Ising model on the square lattice, with J₁, J₂, J₃ and J₄

The infinite square lattice consists of the integer points (x, y), with metric R² = x² + y². Each site has a spin σ = ±1, and H = Σ J σᵢσⱼ, counting each pair once, with couplings labelled by symmetry class.

class | R² | example | pairs per site
1 | 1 | (0,0) to (1,0) | 2
2 | 2 | (0,0) to (1,1) | 2
3 | 4 | (0,0) to (2,0) | 2
4 | 5 | (0,0) to (2,1) | 4

Bound the ground-state energy per site, E₀, for (J₁, J₂, J₃, J₄) = (−5, 1, −1, 1), (3, 1, 1, −1), (4, −2, 2, −1), (3, 2, 2, 1), (5, 5, 2, 1) and (8, 5, 3, 1).

With spatial averages C = ⟨σᵢσⱼ⟩, the energy per site is E = 2J₁C₁ + 2J₂C₂ + 2J₃C₃ + 4J₄C₄. An inequality that holds in every state of a small cluster can be averaged over all the cluster's symmetry images. That makes it a linear constraint on these moments in any configuration, periodic or not. Below, a, b, c, … are the values on a cluster's sites, in order, and brackets give the classes of their pairs. Each step adds a constraint that the last optimum violates, and minimizes E again. The steps were picked from a wider search, with the final certificate known.

For (−5, 1, −1, 1), E = −10C₁ + 2C₂ − 2C₃ + 4C₄. Term by term, E ≥ −18 at the moments (C₁, C₂, C₃, C₄) = (1, −1, 1, −1).
On the right triangle a (0,0), b (1,0), c (0,1) [ab, ac in class 1; bc in 2], ⟨(b+c−a)²⟩ = 3 − 4C₁ + 2C₂ ≥ 1, as the sum is odd, so L₁ = 1 − 2C₁ + C₂ ≥ 0. It was −2 at the last optimum; now linear programming gives E ≥ −14 at (1, 1, 1, −1).
On the triangle a (0,0), b (1,0), c (2,1) [ab in 1; bc in 2; ac in 4], (a−b+c)² ≥ 1 gives L₂ = 1 − C₁ − C₂ + C₄ ≥ 0. It was −2; now E ≥ −10 at (1/3, −1/3, 1, −1).
On (0,0), (2,0), (0,1) [ac in 1; ab in 3; bc in 4], (b+c−a)² ≥ 1 gives L₃ = 1 − C₁ − C₃ + C₄ ≥ 0. It was −4/3; now E ≥ −22/3 at (1/3, −1/3, −1/3, −1).
On (0,0), (2,0), (1,2) [ab in 3; ac, bc in 4], (a+b+c)² ≥ 1 gives L₄ = 1 + C₃ + 2C₄ ≥ 0. It was −4/3; now E ≥ −7 at (1/2, 0, 0, −1/2).
The certificate is E + 7 = (13/4)L₁ + (5/4)L₂ + (9/4)L₃ + (1/4)L₄, in which no term is negative. From above, a search of periodic cells suggests σ = −1 only where y ≡ 0, 1 mod 4 (4-site cell). Per cell 2 of 8, 4 of 8, 4 of 8 and 12 of 16 pairs are antiparallel, which matches the optimum, so E₀ = −7.
Relative to the ordering energy (a uniformly random configuration’s energy minus this one’s), 7, the gap went 157%, 100%, 43%, 4.8%, 0, and dropping one constraint reopens it to 81% (L₁), 24% (L₂), 43% (L₃) or 4.8% (L₄). For general couplings the multipliers are (2J₂ + 2J₃ − 3J₁ − 2J₄)/4 on L₁, (2J₃ − 3J₁ − 6J₂ − 2J₄)/4 on L₂, (J₁ + 2J₂ − 6J₃ + 6J₄)/4 on L₃ and (J₁ + 2J₂ + 2J₃ + 6J₄)/4 on L₄. Varying J₂ alone, the proof holds for 1/2 ≤ J₂ ≤ 11/6. Below 1/2 the structure is beaten by σ = +1 everywhere, with moments (1, 1, 1, 1).

For (3, 1, 1, −1), E = 6C₁ + 2C₂ + 2C₃ − 4C₄. With L₁ to L₄, E ≥ −14 at (−1, −1, −1, 1).
On (0,0), (2,1), (1,2) [bc in 2; ab, ac in 4], (b+c−a)² ≥ 1 gives L₅ = 1 + C₂ − 2C₄ ≥ 0. It was −2; now E ≥ −10 at (−1, −1, −1, 0).
On (0,0), (1,0), (2,0) [ab, bc in 1; ac in 3], (a+b+c)² ≥ 1 gives L₆ = 1 + 2C₁ + C₃ ≥ 0. It was −2; now E ≥ −6 at (−1, −1, 1, 0).
On the sites of L₁, (a+b+c)² ≥ 1 gives L₇ = 1 + 2C₁ + C₂ ≥ 0. It was −2, but (−1, 1, 1, 1) still reaches −6.
On the sites of L₂, (a+b−c)² ≥ 1 gives L₈ = 1 + C₁ − C₂ − C₄ ≥ 0. It was −2; now E ≥ −5 at (−1/2, 0, 0, 1/2).
The certificate is E + 5 = (7/4)L₅ + 2L₆ + (3/4)L₇ + (1/2)L₈. Take σ = −1 only where 2x + y ≡ 0, 1 mod 4 (4-site cell). Per cell 6 of 8, 4 of 8, 4 of 8 and 4 of 16 pairs are antiparallel, which matches the optimum, so E₀ = −5.
Relative to the ordering energy, 5, the gap went 180%, 100%, 20%, 20%, 0, and dropping one constraint reopens it to 60% (L₅), 40% (L₆), 20% (L₇) or 20% (L₈). As C₄ = 1/2 − (3/8)L₅ + (1/8)L₇ − (1/4)L₈, any configuration within ε of E₀ has 1/2 − (1/2)ε ≤ C₄ ≤ 1/2 + (1/6)ε.

For (4, −2, 2, −1), E = 8C₁ − 4C₂ + 4C₃ − 4C₄. With L₁ to L₈, E ≥ −8 at (0, 1, −1, 0).
On (0,0), (2,0), (1,1) [ac, bc in 2; ab in 3], (a+b−c)² ≥ 1 gives L₉ = 1 − 2C₂ + C₃ ≥ 0. It was −2; now E ≥ −36/5 at (−1/5, 1/5, −3/5, 3/5).
On the sites of L₄, (a+b−c)² ≥ 1 gives L₁₀ = 1 + C₃ − 2C₄ ≥ 0. It was −4/5; now E ≥ −20/3 at (−1/3, 1/3, −1/3, 1/3).
The certificate is E + 20/3 = (8/3)L₆ + (8/3)L₈ + (2/3)L₉ + (2/3)L₁₀. Take σ = −1 only where x − y ≡ 0 mod 3 (3-site cell). Per cell 4 of 6, 2 of 6, 4 of 6 and 4 of 12 pairs are antiparallel, which matches the optimum, so E₀ = −20/3.
Relative to the ordering energy, 20/3, the gap went 20%, 8.0%, 0, and dropping one constraint reopens it to 32% (L₆), 80% (L₈), 20% (L₉) or 8.0% (L₁₀). The simpler choice of σ = −1 only where x + y ≡ 0 mod 2 (2-site √2×√2 cell) has moments (−1, 1, 1, −1), so the certificate's nonzero term is L₁₀ = 4, and it lies (2/3)·4 = 8/3 above the lower bound.

For (3, 2, 2, 1), E = 6C₁ + 4C₂ + 4C₃ + 4C₄. With L₁ to L₁₀, E ≥ −8 at (0, −1, −1, 0).
On the sites of L₉, (a+b+c)² ≥ 1 gives L₁₁ = 1 + 2C₂ + C₃ ≥ 0. It was −2; now E ≥ −6 at (−1/3, −1/3, −1/3, −1/3).
On a (0,0), b (2,0), c (0,1), d (2,1), e (1,2) [ac, bd in 1; ce, de in 2; ab, cd in 3; ad, ae, bc, be in 4], ⟨(a+b+c+d+e)²⟩ = 5 + 4C₁ + 4C₂ + 4C₃ + 8C₄ ≥ 1, so L₁₂ = 1 + C₁ + C₂ + C₃ + 2C₄ ≥ 0. It was −2/3; now E ≥ −14/3 at (−1/3, −1/3, −1/3, 0).
On the centred square a (0,−1), b (−1,0), c (0,0), d (1,0), e (0,1) [ac, bc, cd, ce in 1; ab, ad, be, de in 2; ae, bd in 3], ⟨(a+b+c+d+e)²⟩ = 5 + 8C₁ + 8C₂ + 4C₃ ≥ 1, so L₁₃ = 1 + 2C₁ + 2C₂ + C₃ ≥ 0. It was −2/3; now E ≥ −4 at (−1/2, 0, 0, −1/4).
The certificate is E + 4 = L₆ + 2L₁₂ + L₁₃. Take σ = −1 only where x − y ≡ 0, 1 mod 4 (4-site cell). Per cell 4 of 8, 4 of 8, 8 of 8 and 8 of 16 pairs are antiparallel, and the moments are (0, 0, −1, 0), so E₀ = −4.
Relative to the ordering energy, 4, the gap went 100%, 50%, 17%, 0, and dropping one constraint reopens it to 17% (L₆), 25% (L₁₂) or 17% (L₁₃). The simpler choice of σ = −1 only where x + y ≡ 0 mod 2 (2-site √2×√2 cell) has moments (−1, 1, 1, −1), so the certificate's nonzero term is L₁₃ = 2, and it lies 2 above the lower bound.

For (5, 5, 2, 1), E = 10C₁ + 10C₂ + 4C₃ + 4C₄. With L₁ to L₁₃, E ≥ −52/7 at (−1/7, −5/7, 5/7, −3/7).
On the sites of L₅, (a+b+c)² ≥ 1 gives L₁₄ = 1 + C₂ + 2C₄ ≥ 0. It was −4/7; now E ≥ −20/3 at (−1/3, −1/3, 1/3, −1/3).
On a (0,0), b (2,0), c (0,1), d (1,1), e (1,2) [ac, cd, de in 1; ad, bd, ce in 2; ab in 3; ae, bc, be in 4], ⟨(a+b+c+d+e)²⟩ = 5 + 6C₁ + 6C₂ + 2C₃ + 6C₄ ≥ 1, so L₁₅ = 2 + 3C₁ + 3C₂ + C₃ + 3C₄ ≥ 0. It was −2/3; now E ≥ −6 at (0, −1, 1, 0).
The certificate is E + 6 = (1/2)L₇ + 3L₁₃ + (1/2)L₁₄ + L₁₅. Take σ = −1 only where y ≡ 0 mod 2 (2-site cell). Per cell 2 of 4, 4 of 4, 0 of 4 and 4 of 8 pairs are antiparallel, which matches the optimum, so E₀ = −6.
Relative to the ordering energy, 6, the gap went 24%, 11%, 0, and dropping one constraint reopens it to 26% (L₁₃) or 11% (L₁₅). Dropping just L₇ or L₁₄ costs nothing. For general couplings the multipliers are (J₁ + 2J₂ − 6J₃ − 2J₄)/2 on L₇, 2J₂ − J₁ − 2J₄ on L₁₃, (6J₂ − 3J₁ − 6J₃ − 2J₄)/2 on L₁₄ and J₁ − 2J₂ + 2J₃ + 2J₄ on L₁₅. Varying J₃ alone, the proof holds for 3/2 ≤ J₃ ≤ 13/6.

For (8, 5, 3, 1), E = 16C₁ + 10C₂ + 6C₃ + 4C₄. With L₁ to L₁₅, E ≥ −26/3 at (−1/2, 0, 0, −1/6).
On a (0,0), b (1,0), c (2,0), d (0,1), e (1,1), f (2,1), g (1,2) [ab, ad, bc, be, cf, de, ef, eg in 1; ae, bd, bf, ce, dg, fg in 2; ac, bg, df in 3; af, ag, cd, cg in 4], ⟨(a+b+c+d+e+f+g)²⟩ = 7 + 16C₁ + 12C₂ + 6C₃ + 8C₄ ≥ 1, so L₁₆ = 3 + 8C₁ + 6C₂ + 3C₃ + 4C₄ ≥ 0. It was −5/3; now E ≥ −7 at (−1/2, 0, 0, 1/4).
On the sites of L₁₆, ⟨(a+2b+c+d+2e+f+g)²⟩ = 13 + 32C₁ + 20C₂ + 8C₃ + 8C₄ ≥ 1, so L₁₇ = 3 + 8C₁ + 5C₂ + 2C₃ + 2C₄ ≥ 0. It was −1/2; now E ≥ −20/3 at (−1/3, 0, −1/3, 1/6).
The certificate is E + 20/3 = (4/3)L₆ + (4/3)L₁₃ + (2/3)L₁₆ + (2/3)L₁₇. Take σ = −1 only where 2x − y ≡ 0, 1, 4 mod 6 (6-site cell). Per cell 8 of 12, 6 of 12, 8 of 12 and 10 of 24 pairs are antiparallel, which matches the optimum, so E₀ = −20/3.
Relative to the ordering energy, 20/3, the gap went 30%, 5.0%, 0, and dropping one constraint reopens it to 8.0% (L₆), 3.6% (L₁₃), 8.0% (L₁₆) or 5.0% (L₁₇). As C₂ = −(1/2)L₆ + (1/2)L₁₃, any configuration within ε of E₀ has −(3/8)ε ≤ C₂ ≤ (3/8)ε.

The searches whose results were kept took 0.02 s, with candidate clusters and inequalities already listed.